Heat-bath dynamics of the paths of a 3-state Markov chain

A doubly infinite sequence of the letters a, b, c is a stationary Markov chain, whose transition matrix is [[3,0,2], [3,1,1], [2,1,2]]/5. At rate 1 each site is redrawn given all the others. Bound the generator's gap Δ in equilibrium.

All bounds are rounded outwards (lower ones down, upper ones up). The percentage width comes from the printed bounds, as does the percentage after “at least”, which is rounded down.

Minus the generator is H = Σhᵢ, with projectors hᵢ = 1 − (conditional average over site i). In each context, with a dot for that site, the odds of a:b:c are
9:0:4 in a·a
3:0:2 in a·c
9:3:2 in b·a
0:1:1 in b·b
6:1:2 in b·c
6:3:4 in c·a
0:1:2 in c·b
4:1:4 in c·c
Elsewhere its value is forced.
The moves connect all fillings of 2 or more sites, so only constants are invariant.

Path coupling gives Δ ≥ κ if a one-site difference between two copies always heals faster, by κ, than it spreads. The same update rule extends to forbidden configurations, so the copies may pass through those. The difference heals at rate 1, and spreads at the total variation by which it shifts a neighbour's law. When the site beyond is a, b, c, that is:
difference | left | right | worst total
a/b | 9/13, 9/14, 6/13 | 3/14, 1/2, 8/45 | 31/26
a/c | 6/65, 13/126, 16/117 | 3/13, 1/3, 7/45 | 55/117
b/c | 3/5, 2/3, 4/9 | 33/182, 1/6, 2/9 | 8/9
So κ = 1 − 31/26 = −5/26, which fails.

H² is H plus anticommutators, and only nearby ones can be negative. They obey {hᵢ,hⱼ} ≥ −c(hᵢ + hⱼ), with c the largest canonical correlation below 1 between the two sites, given the rest. The leading cases, one for each nonzero value:
context | joint weights | c²
a··a | [[27,0,12], [0,0,0], [12,6,8]] | 27/169
a··b | [[0,0,3], [0,0,0], [0,1,2]] | 3²/(3·3·1·5) = 1/5
a··c | [[9,0,6], [0,0,0], [4,1,4]] | 79/975
b··a | [[27,0,12], [9,3,2], [6,3,4]] | 99372x² − 15964x + 225 = 0, x = 0.145
b··b | [[0,0,6], [0,1,1], [0,1,2]] | 31/108
b··c | [[18,0,12], [6,1,2], [4,1,4]] | 17010x² − 1587x + 25 = 0, x = 0.0732
c··a | [[18,0,8], [9,3,2], [12,6,8]] | 46137x² − 5746x + 100 = 0, x = 0.104
c··b | [[0,0,4], [0,1,1], [0,2,4]] | 5/27
c··c | [[12,0,8], [6,1,2], [8,2,8]] | 142155x² − 11178x + 200 = 0, x = 0.0511
So c ≤ 0.536: H² ≥ (1 − 2c)H has coefficient −0.072 and fails.

The transfer matrix on a, b, c is [[3,0,2], [3,1,1], [2,1,2]]/5. From (x − 1)(25x² − 5x + 1) = 0 its top eigenvalue is 1, with left vector (11, 2, 8) and right (1, 1, 1). So P(aa) = 11/35, P(ac) = 22/105, P(ba) = 2/35, P(bb) = 2/105, P(bc) = 2/105, P(ca) = 16/105, P(cb) = 8/105, P(cc) = 16/105.

Upper bounds. A test function Σₓe^(ikx)uₓ gives Δ ≤ f/S, its Dirichlet form over its variance, per site. Below, [w] is 1 where the string w occurs and 0 elsewhere. For u = [a] − [b] at k = 0, f sums probability × rate × |change|² over one direction of each move that contributes: a(c→a)a 44/525 × 9/13 × 1; a(c→a)c 44/525 × 3/5 × 1; b(b→a)a 2/175 × 9/14 × 4; b(b→a)c 2/525 × 2/3 × 4; b(c→a)a 4/525 × 9/14 × 1; b(c→a)c 4/525 × 2/3 × 1; b(c→b)a 4/525 × 3/14 × 1; b(c→b)b 2/525 × 1/2 × 1; b(c→b)c 4/525 × 1/9 × 1; c(b→a)a 8/175 × 6/13 × 4; c(b→a)c 8/525 × 4/9 × 4; c(c→a)a 32/525 × 6/13 × 1; c(c→a)c 32/525 × 4/9 × 1; c(c→b)a 32/525 × 3/13 × 1; c(c→b)b 16/525 × 1/3 × 1; c(c→b)c 32/525 × 1/9 × 1. S is the Fourier sum of the covariances at all distances, and both come from unrounded values. The best few distinct bounds from each length of string, with k the best multiple of π/2 or π/3 for each u:
u | mean | covariance at distance 0, 1, … | k | S | f | Δ ≤
[a] | 11/21 | 110/441, 88/2205, −22/11025 | 0 | 110/343 | 0.2113 | 0.659
[b] | 2/21 | 38/441, 22/2205, −16/11025 | 0 | 314/3087 | 0.07314 | 0.720
[a] − [b] | 3/7 | 64/147, 68/735, 4/3675 | 0 | 632/1029 | 0.360 | 0.587
[a] − [c] | 1/7 | 130/147, 62/735, −68/3675 | π/3 | 435/434 | 0.767 | 0.766
[aa] | 11/35 | 264/1225, 22/245, 88/6125 | 0 | 3608/8575 | 0.344 | 0.818
[cb] | 8/105 | 776/11025, −64/11025, −152/55125 | π/3 | 158/2325 | 0.0608 | 0.895
[aaa] | 33/175 | 0.153, 0.0776, 198/6125 | 0 | 0.3821 | 0.3757 | 0.984
[acb] | 22/525 | 0.0401, −0.00176, −0.00176 | 2π/3 | 0.04403 | 0.05148 | 1.17
Optimizing u on 2, 3, 4, 5, 6 sites (5, 13, 34, 89, 233 parameters, 0.3 s) gives Δ ≤ 0.5360, 0.53145, 0.53132, 0.53131, 0.53131 at k = 7π/24.

Lower bounds. Let εₘ be the least nonzero level of m consecutive terms with the worst fixed boundary. Terms more than 1 apart commute, so their products are ≥ 0, and ‖h‖ ≤ 1. Squaring the block and adding its translates, as Knabe did, then gives Δ ≥ (mεₘ − 1)/(m − 1). Gosset and Mozgunov's weights j(m + 1 − j) on the terms give (28/27)(ε₆ − 3/28) at m = 6. A semidefinite program also finds a γ for which H² − γH splits into positive m-term pieces and positive distant products, so Δ ≥ γ.
m | largest matrix | εₘ ≥ | that boundary | Knabe | Gosset–Mozgunov | unknowns in the program | γ | seconds
2 | 8 | 0.4642 | b…b | none | none | 16 | 0.458 | 0.04
3 | 21 | 0.4981 | b…b | 0.247 | 0.275 | 155 | 0.5257 | 0.07
4 | 55 | 0.4960 | c…b | 0.328 | 0.352 | 1180 | 0.53062 | 1
5 | 144 | 0.4964 | b…b | 0.3705 | 0.386 | – | not run | 0.06
6 | 377 | 0.4959 | a…b | 0.395 | 0.403 | – | not run | 0.4

So 0.53062 ≤ Δ ≤ 0.53131, a width of 0.13% of the upper bound. The level ε₆ ≤ 0.4960, with 1, 2, 2, 13, 47, 35% of its energy on successive terms, lies at least 6.5% below Δ: the ends put it inside the bulk gap.